Handy–Bessis bounds for the potential x³ + 4x² on x > 0

A particle is held in x > 0 by a hard wall, where ψ = 0. It has H = p² + V, with V = x³ + 4x² and ħ = 2m = 1. Bound the lowest level, E₀.

Bounds, including derived ones, are rounded outwards (lower ones down, upper ones up). Widths and widening factors come from the printed numbers.

The lowest state has no node, so μₜ = ∫xᵗψ dx are the moments of a positive measure. For a test function h, (H − E)h = R with
  R = −h″ + (x³ + 4x² − E)h.
At E = E₀, ∫Rψ dx = −σh(0), where σ = |ψ′| at x = 0. Taking h = xᵗ gives
  μₜ₊₃ + 4μₜ₊₂ − Eμₜ − t(t − 1)μₜ₋₂ + σδₜ₀ = 0
With μ₀ = 1, in terms of E, μ₁, μ₂ and μ₃,
  σ = E − 4μ₂ − μ₃
  μ₄ = Eμ₁ − 4μ₃
  μ₅ = 2 − 4Eμ₁ + Eμ₂ + 16μ₃
  μ₆ = −8 + 6μ₁ + 16Eμ₁ − 4Eμ₂ − 64μ₃ + Eμ₃

Their Hankel matrix must be positive, also when weighted by x. For instance,
  μ₂μ₄ − μ₃² = Eμ₁μ₂ − 4μ₂μ₃ − μ₃² ≥ 0
  μ₃μ₅ − μ₄² = 2μ₃ − E²μ₁² + 4Eμ₁μ₃ + Eμ₂μ₃ ≥ 0
Where that fails, some h has R > 0 and is not negative at a wall, which the integral above forbids at E₀. At E = 5,
  h = x³ − 4x² + 4.1x + 0.05
  h″ = 6x − 8
  R = x⁶ − 11.9x⁴ + 11.45x³ + 20.2x² − 26.5x + 7.75
R is positive for x > 0, with minimum 0.098 at x ≈ 0.592. As h > 0 too, the local energy E + R/h exceeds E, and E₀ > 5 (Barta).
At E = 7.6,
  h = x⁵ − 5x⁴ + 7.5x³ − 1.2x² − 3.36x + 0.03
  h″ = 20x³ − 60x² + 45x − 2.4
  R = x⁸ − x⁷ − 12.5x⁶ + 21.2x⁵ + 29.84x⁴ − 90.41x³ + 69.24x² − 19.464x + 2.172
R is positive for x > 0, with minimum 0.058 at x ≈ 1.05. Here h(0) = 0.03, and h changes sign at x ≈ 0.00890 and 1.58. Kept only where h < 0, so that hR < 0, the test function is a trial state of energy below E, so E₀ < 7.6.
The table has the best bounds found as more moments are used, each with an exactly checked h. Diagonalization guides the search for E. The interval's width is relative to the first excitation energy, E₁ − E₀ ≈ 9.65.

moments up to | matrix size | E₀ | width | seconds
x⁴ | 3 | ≥ −0.1 | — | 0.03
x⁶ | 4 | ≥ 5.4 | — | 0.04
x⁸ | 5 | [5.4, 7.4] | 0.21 | 0.04
x¹⁰ | 6 | [6.51, 7.05] | 0.056 | 0.05
x¹² | 7 | [6.670, 6.744] | 0.0077 | 0.06
x¹⁴ | 8 | [6.692, 6.7056] | 0.0014 | 0.06
x¹⁶ | 9 | [6.70257, 6.7054] | 2.9×10⁻⁴ | 0.06
x²⁰ | 11 | [6.702996, 6.703045] | 5.1×10⁻⁶ | 0.1
x²⁴ | 13 | [6.7030190, 6.70302040] | 1.5×10⁻⁷ | 0.2

With moments up to x¹⁰: leaving out the matrix weighted by x widens the interval to [6.50, 7.10], by a factor of 1.11. Any positive factor may multiply both the measure and the test function, which changes the recursion. With moments up to x¹⁰, and factors scaled to the diagonalized state's size:

factor | E₀ | width
exp(−x) | [6.61, 6.84] | 0.024
exp(−2x) | [6.54, 6.733] | 0.020
exp(−5x) | [6.51, 6.734] | 0.023
exp(−0.5x²) | [6.694, 6.729] | 0.0036
exp(−x²) | [6.7014, 6.70328] | 1.9×10⁻⁴
exp(−3x²) | ≤ 7.3 | —

With the factor exp(−x²),
  R = −h″ + 4xh′ + (x³ + 2 − E)h
  μₜ₊₃ + [2(2t + 1) − E]μₜ − t(t − 1)μₜ₋₂ + σδₜ₀ = 0
At E = 6.694,
  h = x⁵ − 3.4x⁴ − 1.6x³ − 1.1x² + 36.1x + 0.001
  h′ = 5x⁴ − 13.6x³ − 4.8x² − 2.2x + 36.1
  h″ = 20x³ − 40.8x² − 9.6x − 2.2
  R = x⁸ − 3.4x⁷ − 1.6x⁶ + 14.206x⁵ − 2.3404x⁴ − 31.6886x³ + 37.1634x² − 15.4534x + 2.195306
R is positive for x > 0, with minimum 0.0056 at x ≈ 0.390. Also h > 0, so E₀ > 6.694.
At E = 6.75,
  h = x³ − 0.3x² − 5.6x + 0.002
  h′ = 3x² − 0.6x − 5.6
  h″ = 6x − 0.6
  R = x⁶ − 0.3x⁵ − 5.6x⁴ + 7.252x³ − 0.975x² − 1.8x + 0.5905
R is positive for x > 0, with minimum 0.0093 at x ≈ 0.510. Here h(0) = 0.002, and h changes sign at x ≈ 3.57×10⁻⁴ and 2.52, so E₀ < 6.75.

moments up to | E₀ with this factor | width | seconds
x⁴ | ≥ 1.9 | — | 0.2
x⁶ | [6.33, 6.734] | 0.042 | 0.02
x⁸ | [6.696, 6.727] | 0.0032 | 0.03
x¹⁰ | [6.7014, 6.70328] | 1.9×10⁻⁴ | 0.03
x¹² | [6.70296, 6.703057] | 1.0×10⁻⁵ | 0.04
x¹⁴ | [6.7030178, 6.7030213] | 3.6×10⁻⁷ | 0.05
x¹⁶ | [6.70301995, 6.70302031] | 3.7×10⁻⁸ | 0.06

Let E* be the lowest level for V = x³ + 2x². With test functions exp(−x²) h,
  R = −h″ + 4xh′ + (x³ − 2x² + 2 − E)h
  μₜ₊₃ − 2μₜ₊₂ + [2(2t + 1) − E]μₜ − t(t − 1)μₜ₋₂ + σδₜ₀ = 0
  σ = −2 + E + 2μ₂ − μ₃
  μ₄ = −6μ₁ + Eμ₁ + 2μ₃
  μ₅ = 2 − 12μ₁ + 2Eμ₁ − 10μ₂ + Eμ₂ + 4μ₃
At E = 5.1,
  h = x³ − 0.2x² + 10x + 0.03
  h′ = 3x² − 0.4x + 10
  h″ = 6x − 0.4
  R = x⁶ − 2.2x⁵ + 10.4x⁴ − 11.07x³ − 1.04x² + 3x + 0.307
R is positive for x > 0, with minimum 0.14 at x ≈ 0.864. Also h > 0, so E* > 5.1.
At E = 5.8,
  h = x³ − 2x² − 6x + 0.06
  h′ = 3x² − 4x − 6
  h″ = 6x − 4
  R = x⁶ − 4x⁵ − 2x⁴ + 20.26x³ − 8.52x² − 7.2x + 3.772
R is positive for x > 0, with minimum 0.23 at x ≈ 0.582. Here h(0) = 0.06, and h changes sign at x ≈ 0.00997 and 3.64, so E* < 5.8.
Moments up to x¹⁶ put E* in [5.28718751, 5.28718778], and E* − E₀ in [−1.41583280, −1.41583217].